Energy bounds for the spin-½ transverse-field Ising chain with bonds from the substitution A → AAB, B → ABB

An infinite chain has spins Sₙ of length ½ (ħ = 1). A bond of type A adds −0.5 SˣₙSˣₙ₊₁ to H, and one of type B adds −SˣₙSˣₙ₊₁. Each site adds −0.75 Sᶻₙ. The letters are those of the infinite word that A → AAB, B → ABB generates. Bound the ground-state energy per site, e.

Bounds are rounded outwards (lower ones down, upper ones up). Gaps come from the printed bounds.

The word begins AABAABABBAABAABABBAABABB. The letter counts transform by [[2, 1], [1, 2]], with leading eigenvalue 3, so A and B have frequencies 1/2 and 1/2. Counting longer words in the substituted ones gives theirs likewise. Share each term equally among the windows of three spins that hold it. H is the sum of the windows' operators, so e is at least the mean of their lowest levels.

bonds | frequency | operator | lowest level
AA | 1/6 | −0.25 Sˣ₁Sˣ₂ − 0.25 Sˣ₂Sˣ₃ − 0.25 Sᶻ₁ − 0.25 Sᶻ₂ − 0.25 Sᶻ₃ | −0.3906
AB | 1/3 | −0.25 Sˣ₁Sˣ₂ − 0.5 Sˣ₂Sˣ₃ − 0.25 Sᶻ₁ − 0.25 Sᶻ₂ − 0.25 Sᶻ₃ | −0.4130
BA | 1/3 | −0.5 Sˣ₁Sˣ₂ − 0.25 Sˣ₂Sˣ₃ − 0.25 Sᶻ₁ − 0.25 Sᶻ₂ − 0.25 Sᶻ₃ | −0.4130
BB | 1/6 | −0.5 Sˣ₁Sˣ₂ − 0.5 Sˣ₂Sˣ₃ − 0.25 Sᶻ₁ − 0.25 Sᶻ₂ − 0.25 Sᶻ₃ | −0.4367

So e ≥ −0.4133.

On four spins equal shares give −0.4095. Shares may depend on the word, if they still add up along the chain. These optimized and rounded ones do better:

bonds | frequency | operator | lowest level
AAB | 1/6 | −0.12 Sˣ₁Sˣ₂ − 0.22 Sˣ₂Sˣ₃ − 0.18 Sˣ₃Sˣ₄ − 0.36 Sᶻ₂ − 0.24 Sᶻ₃ − 0.03 Sᶻ₄ | −0.3305
ABA | 1/6 | −0.16 Sˣ₁Sˣ₂ − 0.64 Sˣ₂Sˣ₃ − 0.16 Sˣ₃Sˣ₄ − 0.02 Sᶻ₁ − 0.48 Sᶻ₂ − 0.46 Sᶻ₃ − 0.01 Sᶻ₄ | −0.5196
ABB | 1/6 | −0.16 Sˣ₁Sˣ₂ − 0.54 Sˣ₂Sˣ₃ − 0.28 Sˣ₃Sˣ₄ − 0.02 Sᶻ₁ − 0.44 Sᶻ₂ − 0.34 Sᶻ₃ − 0.07 Sᶻ₄ | −0.4752
BAA | 1/6 | −0.18 Sˣ₁Sˣ₂ − 0.22 Sˣ₂Sˣ₃ − 0.12 Sˣ₃Sˣ₄ − 0.02 Sᶻ₁ − 0.26 Sᶻ₂ − 0.36 Sᶻ₃ − 0.01 Sᶻ₄ | −0.3399
BAB | 1/6 | −0.18 Sˣ₁Sˣ₂ − 0.18 Sˣ₂Sˣ₃ − 0.18 Sˣ₃Sˣ₄ − 0.02 Sᶻ₁ − 0.24 Sᶻ₂ − 0.24 Sᶻ₃ − 0.03 Sᶻ₄ | −0.2851
BBA | 1/6 | −0.28 Sˣ₁Sˣ₂ − 0.54 Sˣ₂Sˣ₃ − 0.16 Sˣ₃Sˣ₄ − 0.06 Sᶻ₁ − 0.36 Sᶻ₂ − 0.42 Sᶻ₃ − 0.01 Sᶻ₄ | −0.4655

So e ≥ −0.4027.

From above, cut the chain into blocks in symmetrized ground states, so that cut bonds average to zero. For example, open blocks have ground energies −0.760 for A, −0.791 for B, −1.562 for AAB, −1.562 for ABA, −1.594 for ABB and −1.593 for BAB. Optimized cuts give e ≤ −0.389 for blocks of up to 2 spins, −0.3974 for 4, −0.3993 for 6, −0.3995 for 8, −0.3999 for 10, −0.4002 for 12 and −0.40039 for 14. With up to six, the main blocks are BBAAB (33% of the spins), ABABB (33%) and BBABB (17%). After 6 substitutions A and B become blocks of 729 and 729 spins that tile the chain with the frequencies of A and B. On them, matrix-product states of bond dimension 16 have energies of at most −292.432 and −292.465, so the mean energy over the mean length gives e ≤ −0.40116.

In the optimized lower bounds below, each window may pass to the next any operator on their common spins, which can beat the shares printed above. A gap is the distance to −0.40116, as a fraction of |e| ≈ 0.40116.

spins | words | equal shares | gap | optimized | gap | time
3 | 4 | −0.4133 | 3.0% | −0.4062 | 1.3% | 0.1 s
4 | 6 | −0.4095 | 2.1% | −0.4026 | 0.36% | 0.3 s
5 | 8 | −0.4075 | 1.6% | −0.40158 | 0.10% | 0.6 s
6 | 10 | −0.4063 | 1.3% | −0.40139 | 0.057% | 2 s

Hence −0.40139 ≤ e ≤ −0.40116. The lower bound comes from the optimized windows of six spins in this table, by a separate certificate that is not printed.